Choosing N-representability conditions beyond P, Q and G: H₆⁻ as a trigonal prism with edges of 0.75 Å

H₆⁻, as a trigonal prism (4, 5, 6 above 1, 2, 3) with edges of 0.75 Å. We keep all 7 electrons, in 6 localized ROHF/cc-pVDZ orbitals of the doublet. Filled in the mean field: 1 = s(H2) + s(H3) + s(H5) + s(H6), 2 = s(H1), 3 = s(H4). Half filled: 4 = s(H2) − s(H3) + s(H5) − s(H6). Empty: 5 = s(H2) − s(H3) − s(H5) + s(H6), 6 = σ*(H1–H4).

H = Σ h_pq E_pq + ½ Σ (pq|rs)(E_pq E_rs − δ_qr E_ps), where E_pq = a_p†a_q + b_p†b_q, and a and b annihilate up and down electrons. Our bounds are for this finite model, defined by these rounded integrals, with h_pq = h_qp, (pq|rs) = (qp|rs) = (rs|pq) and all others zero. Repulsion integrals under 12 were replaced by their mean field. All energies are in millihartree.
h11 = −3524, h22 = −2926, h33 = −2926, h44 = −2555, h55 = −1905, h66 = −1906, h12 = −513, h13 = −513, h23 = −94, h26 = −4, h36 = 4
(11|11) = 635, (11|22) = 477, (11|33) = 477, (11|44) = 488, (11|55) = 581, (11|66) = 505, (22|22) = 557, (22|33) = 444, (22|44) = 413, (22|55) = 471, (22|66) = 535, (33|33) = 557, (33|44) = 413, (33|55) = 471, (33|66) = 535, (44|44) = 450, (44|55) = 490, (44|66) = 429, (55|55) = 600, (55|66) = 497, (66|66) = 604
(12|12) = 62, (13|13) = 62, (14|14) = 89, (15|15) = 63, (16|16) = 44, (23|23) = 41, (24|24) = 26, (25|25) = 48, (26|26) = 92, (34|34) = 26, (35|35) = 48, (36|36) = 92, (45|45) = 91, (46|46) = 16, (56|56) = 49
(11|12) = 45, (11|13) = 45, (11|23) = −30, (11|26) = −43, (11|36) = 43, (22|12) = 76, (22|13) = 20, (22|23) = 22, (22|26) = 76, (22|36) = 17, (22|45) = 37, (33|12) = 20, (33|13) = 76, (33|23) = 22, (33|26) = −17, (33|36) = −76, (33|45) = −37, (44|12) = 33, (44|13) = 33, (44|23) = −12, (44|26) = −20, (44|36) = 20, (55|12) = 45, (55|13) = 45, (55|23) = −37, (55|26) = −40, (55|36) = 40, (66|12) = 49, (66|13) = 49, (66|23) = 29, (66|26) = 42, (66|36) = −42
(12|13) = −25, (12|16) = −37, (12|26) = 25, (12|36) = 12, (12|45) = 56, (13|16) = 37, (13|26) = −12, (13|36) = −25, (13|45) = −56, (14|24) = 13, (14|25) = 55, (14|34) = 13, (14|35) = −55, (14|56) = −56, (15|24) = 28, (15|34) = −28, (15|46) = −27, (16|45) = −51, (23|26) = 31, (23|36) = −31, (24|25) = 16, (25|35) = −40, (25|56) = −41, (26|45) = 24, (34|35) = −16, (35|56) = 41, (36|45) = 24

How cheaply can we bound the energy E of the lowest doublet to within 0.7? The variational 2-RDM (two-electron reduced density matrix) lower bound, or bootstrap, is a semidefinite program. Its unknowns are the one- and two-body moments (expectation values), and it minimizes ⟨H⟩ under conditions that the true state meets. The moments that it finds, the minimizer, need not be those of any state. They can be taken real, and averaged over spin rotations and the changes of orbitals' signs that leave H unchanged. For an open shell, averaging over rotations makes the program smaller but the bound weaker. We start with the sum rules ⟨N⟩ = 7, ⟨E_pq N⟩ = 7⟨E_pq⟩ and ⟨S²⟩ = ¾, and with ⟨O†O⟩ ≥ 0 for every O that removes two electrons (the P condition), adds two (Q) or moves one (G). At each step we try further conditions, going on to larger ones, up to a limit, if none gains much. We shortlist them by their results, and from that list keep the cheapest that meets the target, or else the cheapest that gains at least two thirds as much as the best.

For orbital 1, say, α1 = a1†a1, β1 = b1†b1, α1′ = 1 − α1, n1 = E11, q1 = n1 − 1, S1 is its spin, and s1 and d1 project on single and double occupation. A configuration lists the number of electrons in each orbital. The upper bound comes from a trial state, here the lowest doublet eigenvector, at −11828.68. Its main configurations, with their weights rounded down, are 222100 99.1%, 121210 0.15%, 112210 0.15%, 220102 0.12%, 202102 0.12%, 122011 0.07%. Numbers are computed in floating point unless they are called proved. Proved bounds are rounded outwards. Unproved energies and gains can be off by 1 in their last digit, as we round them so that they add up. Working uses the printed numbers, an expectation value given without working uses the unrounded moments, and a 0 may be a small number rounded.

Step 1. P, Q and G give −11841.69, which leaves a gap of 13.01. We show a few of the moments, rounded, in units of 10⁻⁴. We mostly pick ones that differ a lot from the trial state's, or that a test below depends on.
moment | meaning | trial state | minimizer
d5 | orbital 5 doubly occupied | 18 | 60
q4 | excess electrons in orbital 4 | 19 | 1940
s4 | orbital 4 singly occupied | 9957 | 8047
S1·S5 | spin correlation of orbital 1 and orbital 5 | 9 | 22
S4·S5 | spin correlation of orbital 4 and orbital 5 | 0 | −15
E21 | an electron from orbital 1 to s(H1) | 10 | 643
E31 | an electron from orbital 1 to s(H4) | 10 | 643
Against the trial state, the minimizer changes the terms of H that move no electrons by +80.3. Among the others, it saves most on moving an electron from orbital 1 to s(H1) (−37.6), then an electron from orbital 1 to s(H4) (−37.6).

To find the numbered tests, we scan thousands of simple inequalities at the minimizer, and pick a few that it breaks, favouring short ones with a large estimated gain. For contrast, we sometimes add one that it meets.

(1) The spin of orbital 5 can't pair fully with s(H1), s(H4) and orbital 4 at once. They have spin j ≤ 3/2, and its product with a spin ½ is at least −(j + 1)/2. So S5·(S2 + S3 + S4) ≥ −(5/4) s5.
⟨(5/4) s5 + S2·S5 + S3·S5 + S4·S5⟩ = (5/4)(10) + (−5) + (−5) + (−15) = −12.5, which is impossible. The trial state gives 39. Mixing in 12.5/51.5 ≈ 24% of the trial state would repair it, so alone it can close at most that much of the gap.

(2) X = α1′ + α5 − β5 takes integer values, so X(X − 1) ≥ 0.
⟨½X(X − 1)⟩ = ⟨β5 + α1′α5 − α1′β5 − α5β5⟩ = 65 + 28 − 43 − 60 = −10, which is impossible. The trial state gives 15.3.

(3) W = S3·S5 − 3 S1·S5 vanishes unless orbital 5 has an unpaired electron. If only orbital 3 has one too, W ≥ −¾, and if only 1 has, W ≥ −¾. If both have, W is −½ in the quartet and ½ ± ½√13 in the doublets. So, rounding down, W ≥ −(11/8) s5.
⟨(11/8) s5 + S3·S5 − 3 S1·S5⟩ = (11/8)(10) + (−5) − 3(22) ≈ −57, which is impossible. The trial state gives 23.8. So alone it can close at most 57/80.8 ≈ 71% of the gap.

Erdahl's T1 condition is ⟨O†O + OO†⟩ ≥ 0 for any sum O of products of three annihilators. The three-body terms cancel. T2 is like T1, but for products of a creator followed by two annihilators. T2′ extends T2 by letting each of its two squares add its own single annihilators, on any of the same orbitals, to O. Braces limit O to some orbitals. Three sets in braces give the orbitals for each of O's three factors. Doublet or quartet limits O to that spin. We can ask that a few orbitals have a positive reduced density matrix, with only the electron numbers and spins that the other orbitals can complete. Its higher moments are new unknowns, shared with any other condition on those orbitals.
A condition's cost is its number of Lagrange multipliers: one for an equation or inequality, and r(r + 1)/2 for each spin block with r rows, which makes 2034 for P, Q and G. Its least eigenvalue is that of its matrix at the current minimizer, in the moments' units, with a row for each distinct product of operators. Its gain is the rise in the bound when we add it and solve again. A density matrix has a row for each allowed state. Higher moments are chosen to make the least eigenvalue as large as possible, even where kept conditions share them.
To search for good orbitals for a type of condition, we estimate the gains of many choices, solve with up to three of the most promising, and list the best. Other candidates may just take the orbitals of a numbered test. In all we solve with 24 conditions, and list 12.
condition | cost | least eigenvalue | gain
(3) alone | 1 | – | 0.82
(1) alone | 1 | – | 0.16
quartet T1 on {1,2,3,6} | 10 | −14 | 0.44
T1 on {3}{6}{1,2,3} | 18 | −27 | 0.64
(2) for every choice of orbitals | 30 | – | 0.56
T1 on {2,3,6} | 37 | −30 | 0.87
quartet T2 on {5}†{5,6}{1,2,3,4,6} | 45 | −25 | 1.21
density matrix of {1,3,5} | 104 | −2.7 | 0.94
T1 on {6}{2,3,4}{1,2,3,4,6} | 192 | −37 | 2.46
quartet T1 | 210 | −17 | 2.17
T1 on {1,2,3,6} | 220 | −41 | 1.86
T2′ on {3,5,6}†{5}{1,4} | 274 | −29 | 1.52
We keep T1 on {6}{2,3,4}{1,2,3,4,6}, and the gap falls to 10.55.

Step 2. The unit is now 10⁻⁵.
moment | meaning | trial state | minimizer
d5 | orbital 5 doubly occupied | 177 | 560
q4 | excess electrons in orbital 4 | 188 | 16187
s4 | orbital 4 singly occupied | 99570 | 83719
S1·S5 | spin correlation of orbital 1 and orbital 5 | 93 | 208
E21 | an electron from orbital 1 to s(H1) | 102 | 5376

(4) X = α4 + β4 + β5 + β6 − β2′ − β3′ − 1 takes integer values, so X(X − 1) ≥ 0.
⟨½X(X − 1)⟩ = ⟨1 + 2 β2′ + 2 β3′ − α4 − β4 − β5 − β6 + β2′β3′ − β2′α4 − β2′β4 − β2′β5 − β2′β6 − β3′α4 − β3′β4 − β3′β5 − β3′β6 + α4β4 + α4β5 + β4β5 + α4β6 + β4β6 + β5β6⟩ = 100000 + 2(3110) + 2(3110) − 58093 − 58093 − 606 − 596 + 183 − 2996 − 2938 − 332 − 390 − 2996 − 2938 − 332 − 390 + 16234 + 305 + 270 + 343 + 347 + 410 = −168, which is impossible. The trial state gives 58. So alone it can close at most 168/226 ≈ 74% of the gap.

(5) The spin of orbital 1 can couple to orbital 5 only while that holds one electron, and S1·S5 is −¾ in a singlet and ¼ in a triplet. So S1·S5 ≤ ¼ s5.
⟨¼ s5 − S1·S5⟩ = ¼(93) − 208 ≈ −185, which is impossible. The trial state gives 14.3.

(6) Let T = S4 + S5, the spin of orbitals 4 and 5, and R = S − T. They must couple to spin ½, so T·S = ½(S² + T² − R²) is 0 if T² = 0, and otherwise has these ranges: T² = ¾, −¼ to ¾; T² = 2, −½ to 1. So T² − T·S ≥ 0.
⟨T·R⟩ = ⟨S1·S4 + S2·S4 + S3·S4 + S4·S6 + S1·S5 + S2·S5 + S3·S5 + S5·S6⟩ = 3 + 87 + 87 + 6 + 208 + (−37) + (−37) + 4 = 321
With T·S = T² + T·R, ⟨T² − T·S⟩ = ⟨−T·R⟩ = −321, which is impossible. The trial state gives 94. So alone it can close at most 321/415 ≈ 77% of the gap.

We solve with 17 conditions, and list 11.
condition | cost | least eigenvalue | gain
(5) alone | 1 | – | 1.04
(4) alone | 1 | – | 0.32
(6) alone | 1 | – | 0.63
(6) for every choice of orbitals | 15 | – | 0.68
density matrix of {1,5} | 15 | −92 | 1.04
T2 on {5,6}†{5}{1,4} | 46 | −249 | 1.09
T1 on {5}{1,2,3}{1,2,4,5} | 174 | −283 | 1.44
quartet T1 | 210 | −181 | 1.20
quartet T2 on {1,5}†{2,4,5,6}{3,4,5,6} | 210 | −107 | 0.55
T1 on {1,2,3,5} | 220 | −288 | 1.32
T1 on {5,6}{1,2,4}{2,3,5} | 587 | −290 | 2.42
We keep T1 on {5,6}{1,2,4}{2,3,5}, and the gap falls to 8.13.

Step 3. The unit is now 10⁻⁴.
moment | meaning | trial state | minimizer
d5 | orbital 5 doubly occupied | 18 | 47
q4 | excess electrons in orbital 4 | 19 | 1208
s4 | orbital 4 singly occupied | 9957 | 8787
S1·S5 | spin correlation of orbital 1 and orbital 5 | 9 | 11
E31 | an electron from orbital 1 to s(H4) | 10 | 406

(7) Let T = S2 + S5 + S6, the spin of s(H1), orbital 5 and σ*(H1–H4), and X = s2 − s5 − s6. If just 2 is singly occupied, X = 1 and a spin is left over, so T² ≥ ¾. Otherwise X ≤ 0. So T² ≥ ¾X.
⟨T² − ¾X⟩ = ⟨(3/2) s5 + (3/2) s6 + 2 S2·S5 + 2 S2·S6 + 2 S5·S6⟩ = (3/2)(11) + (3/2)(11) + 2(−3) + 2(−5) + 2(−4) = 9, so it holds. The trial state gives 57.

(8) W = S5·S6 − 3 S1·S5 vanishes unless orbital 5 has an unpaired electron. If only orbital 6 has one too, W ≥ −¾, and if only 1 has, W ≥ −¾. If both have, W is −½ in the quartet and ½ ± ½√13 in the doublets. So, rounding down, W ≥ −(11/8) s5.
⟨(11/8) s5 + S5·S6 − 3 S1·S5⟩ = (11/8)(11) + (−4) − 3(11) ≈ −21.9, which is impossible. The trial state gives 27.1.

We solve with 28 conditions, and list 12. From a long list like this one we also drop some at random, but never the best of all.
condition | cost | least eigenvalue | gain
density matrix of {1,5,6} | 104 | −1.0 | 0.40
T1 on {5}{1,2,3,6}{1,2,3,6} | 157 | −12 | 0.29
T1 on {5}{1,2,3}{1,2,4,5} | 174 | −8.6 | 0.09
T1 on {1,2,3,6} | 220 | −12 | 0.28
quartet T2 on {2,3,4,5,6}†{2,5,6}{3,5,6} | 465 | −11 | 0.44
T2′ on {1,5,6} | 606 | −9.9 | 0.26
density matrix of {1,2,3,6} | 846 | −0.80 | 3.76
T1 on {1,2,3,5,6} | 875 | −12 | 0.63
quartet T2 on {1,2,3,4,5,6}†{1,3,5,6}{2,3,5,6} | 1830 | −12 | 1.24
all of T1 | 2695 | −27 | 3.42
T2 on {2,4,5,6}†{5,6}{1,2,3,4,6} | 3592 | −24 | 1.60
quartet T2 | 4095 | −15 | 2.17
The last addition has cut the gain of T1 on {5}{1,2,3}{1,2,4,5} from 1.44 to 0.09. We keep the density matrix of {1,2,3,6}, and the gap falls to 4.37.

Step 4.
moment | meaning | trial state | minimizer
d5 | orbital 5 doubly occupied | 18 | 37
q4 | excess electrons in orbital 4 | 19 | 909
s4 | orbital 4 singly occupied | 9957 | 9083
S4·S5 | spin correlation of orbital 4 and orbital 5 | 0 | −8
E31 | an electron from orbital 1 to s(H4) | 10 | 309
Against the trial state, the minimizer changes the terms of H that move no electrons by +36.7. Among the others, it saves most on moving an electron from orbital 1 to s(H4) (−17.8), then an electron from orbital 1 to s(H1) (−17.7).

(9) W = S4·S5 − 3 S1·S5 vanishes unless orbital 5 has an unpaired electron. If only orbital 4 has one too, W ≥ −¾, and if only 1 has, W ≥ −¾. If both have, W is −½ in the quartet and ½ ± ½√13 in the doublets. So, rounding down, W ≥ −(11/8) s5.
⟨(11/8) s5 + S4·S5 − 3 S1·S5⟩ = (11/8)(17) + (−8) − 3(9) ≈ −11.6, which is impossible. The trial state gives 31.

We solve with 8 conditions, and list 7.
condition | cost | least eigenvalue | gain
density matrix of {1,4,5} | 104 | −0.65 | 0.19
(9) for every choice of orbitals | 120 | – | 0.07
T1 on {1,5,6}{3,4,5}{1,2,4,5} | 1299 | −20 | 0.56
density matrices of {1,3,5,6} and {2,3,5,6} | 1692 | −0.30 | 1.14
all of T1 | 2695 | −23 | 1.25
quartet T2 on {1,2,3,5,6}†{1,3,4,5,6}{2,3,4,5,6} | 2850 | −7.5 | 0.62
T2 on {2,3,4,5,6}†{1,5,6}{1,2,3,4,5,6} | 11010 | −16 | 1.32
We keep the density matrices of {1,3,5,6} and {2,3,5,6}, and the gap falls to 3.23.

Step 5.
moment | meaning | trial state | minimizer
q4 | excess electrons in orbital 4 | 19 | 763
s4 | orbital 4 singly occupied | 9957 | 9229
S2·S4 | spin correlation of s(H1) and orbital 4 | 0 | 7
S4·S6 | spin correlation of orbital 4 and σ*(H1–H4) | 0 | 8
E21 | an electron from orbital 1 to s(H1) | 10 | 263

(10) While orbital 4 holds one electron, the other orbitals have spin 0 or 1, to make ½ in all. Then S4·S = ½(S² + S4² − (S − S4)²) is ¾ or −¼. So S4·S ≤ ¾ s4.
⟨S4·S⟩ = ⟨¾ s4 + S1·S4 + S2·S4 + S3·S4 + S4·S5 + S4·S6⟩ = ¾(9229) + (−3) + 7 + 7 + (−12) + 8 ≈ 6929
⟨¾ s4 − S4·S⟩ = ¾(9229) − 6929 = −7.25, which is impossible. The trial state gives 0.1.

We solve with 10 conditions, and list 9.
condition | cost | least eigenvalue | gain
(10) alone | 1 | – | 0.08
(10) for every choice of orbitals | 6 | – | 0.08
quartet T1 | 210 | −4.8 | 0.09
density matrices of {1,2,4}, {1,2,5}, {1,3,4} and {3,4,6} | 416 | −0.45 | 0.09
all of T1 | 2695 | −17 | 0.66
quartet T2 on {1,2,3,4,5}†{1,3,4,5,6}{2,3,4,5,6} | 2850 | −5.6 | 0.33
quartet T2 | 4095 | −6.6 | 0.43
T2 on {2,3,4,5,6}†{1,5,6}{1,2,3,4,5,6} | 11010 | −10 | 0.47
all of T2′ | 30201 | −57 | 3.12
We keep all of T2′, and the gap falls to 0.11.

These five additions cost 33518, and meet the target. Leaving out each addition in turn would lose 0.00, 0.00, 0.00, 0.00 and 3.12. So the density matrices of {1,3,5,6} and {2,3,5,6}, the costliest that the target can spare, could now be dropped, which would save 1692 and leave a gap of 0.11. For comparison, P, Q and G would leave 4.71 with all of T1 at a cost of 2695.

For the member of the multiplet with Sz = S, which S₊ annihilates, instead of the average over rotations, P, Q and G alone would cost 5772 and leave an energy gap of 4.91.

For the conditions that we kept, the Lagrange multipliers write H as a constant plus terms with nonnegative expectation values (a sum-of-squares certificate, too long to print). Rounding them and the trial state, checking in exact arithmetic and rounding the result outwards proves −11828.79 ≤ E ≤ −11828.67.
Evaluating the certificate in the trial state shows where the remaining gap is, rounded so as to add up: 0.03 in Q, 0.01 in G and 0.07 in all of T2′. The other conditions have under 0.01 each.